Entropy of a three-state model with anisotropic exclusions on the square lattice

Each site of the infinite square lattice is in one of the states a, b, c. Neighbours along x may not form the pairs bb or cc, and neighbours along y may not form the pairs aa or bb, in either order. All allowed configurations have weight 1. Bound κ = lim Z^(1/N), where Z sums these weights on a rectangle of N sites with free boundaries. The entropy per site is ln κ.

Bounds are rounded outwards (lower ones down, upper ones up). Gaps and percentages come from the printed numbers.

Let λₙ and μₙ be the growth factors of Z per row on an open strip and on a cylinder, with rows of n sites along x. Building Z column by column instead uses a matrix S that is symmetric, because the weights are mirror symmetric. Rayleigh's principle for S, with half of a strip as trial vector, gives κ^(n−m) ≥ λₙ/λₘ for odd m < n, and tr Sⁿ gives κⁿ ≤ μₙ for even n (Calkin–Wilf).

Each growth factor is the top eigenvalue of a transfer matrix T. Rows equivalent under spatial symmetry form one class. Entry (i, j) sums the weights of all rows of class j that can follow one of class i. Rows that are forbidden, or that nothing can follow, are left out.

Strip of 1, on a, b, c: T = [0 1 1; 1 0 1; 1 1 1] has the characteristic factor x² − 2x − 1, so λ₁ = 1 + √2 ≈ 2.4142.
Strip of 2, on aa, ab, ac, bc: T = [0 0 0 2; 0 1 1 1; 0 1 1 2; 1 1 2 1] has the characteristic factor x³ − 3x² − 5x + 5, so λ₂ ≈ 3.9460. Closing it changes nothing, so μ₂ = λ₂.
Strip of 3, on aaa, aab, aac, aba, abc, aca, acb, bab, bac, bcb, cac, cbc: T = [0 0 0 0 0 0 0 0 0 1 0 1; 0 0 0 0 1 0 1 0 0 0 0 1; 0 0 0 0 1 0 1 0 0 1 0 1; 0 0 0 0 0 0 0 1 2 1 1 0; 0 1 1 0 0 0 1 1 2 1 1 0; 0 0 0 0 0 0 0 1 2 1 1 1; 0 1 1 0 1 0 1 0 1 0 1 1; 0 0 0 1 2 1 0 0 0 0 0 1; 0 0 0 1 2 1 1 0 0 0 0 1; 1 0 2 1 2 1 0 0 0 0 1 1; 0 0 0 1 2 1 2 0 0 1 0 1; 1 2 2 0 0 1 2 1 2 1 1 0] maps (10, 13, 17, 18, 26, 24, 25, 19, 23, 30, 31, 39) to (69, 90, 120, 126, 181, 165, 174, 133, 158, 208, 213, 270), so 158/23 ≤ λ₃ ≤ 120/17. Numerically, λ₃ ≈ 6.9344.
Cylinder of 3, on aab, aac, abc: T = [0 0 2; 0 0 2; 1 1 3], so μ₃ = 4.
Cylinder of 4, on aaaa, aaab, aaac, aabc, abab, abac, abcb, acac, acbc, bcbc: T = [0 0 0 0 0 0 0 0 0 2; 0 0 0 0 0 0 1 0 1 1; 0 0 0 0 0 0 1 0 1 2; 0 0 0 2 0 0 1 0 2 1; 0 0 0 0 1 2 2 1 0 1; 0 0 0 0 1 2 2 1 1 1; 0 1 1 2 1 2 2 1 1 1; 0 0 0 0 1 2 2 1 2 2; 0 1 1 4 0 1 1 1 3 1; 1 2 4 4 1 2 2 2 2 1] maps (6, 7, 10, 11, 13, 15, 19, 20, 21, 30) to (60, 70, 100, 113, 131, 152, 191, 203, 208, 297), so 297/30 ≤ μ₄ ≤ 113/11. Numerically, μ₄ ≈ 10.031.

Each eigenvalue lies between a Rayleigh quotient and the largest ratio (Tv)ᵢ/vᵢ of a positive vector (Collatz–Wielandt), and what follows uses those enclosures unrounded, or the exact values. The table takes the best m, and gives the least gap so far in ln κ over the entropy, Δ ≈ 0.548 per site.
n | m | κ ≥ | κ ≤ | gap/Δ | time
2 | 1 | 1.6344 | 1.9865 | 36% | <0.01 s
3 | 1 | 1.6947 | – | 29% | <0.01 s
4 | 3 | 1.7176 | 1.7797 | 6.5% | <0.01 s
5 | 3 | 1.7250 | – | 5.7% | <0.01 s
6 | 5 | 1.7272 | 1.7457 | 1.9% | <0.01 s
7 | 5 | 1.7282 | – | 1.8% | <0.01 s
8 | 7 | 1.7286 | 1.7360 | 0.78% | 0.06 s
9 | 7 | 1.7287 | – | 0.77% | 0.09 s
10 | 9 | 1.7288 | 1.7324 | 0.38% | 1 s
11 | 9 | 1.7288 | – | 0.38% | 2 s
12 | 11 | 1.7288 | 1.7308 | 0.21% | 18 s

Parity matters here: λ₃/λ₂ = 1.757 exceeds κ and μ₃^(1/3) = 1.587 is below κ. Strips and cylinders with rows along y give 1.7286 ≤ κ ≤ 1.7360 up to n = 8.

Altogether 0.5474 ≤ ln κ ≤ 0.5486. Averaging each interaction independently, like Pauling, gives κ ≈ 3 × (7/9)² = 1.8148, whose logarithm lies 8.6% of Δ above the upper bound.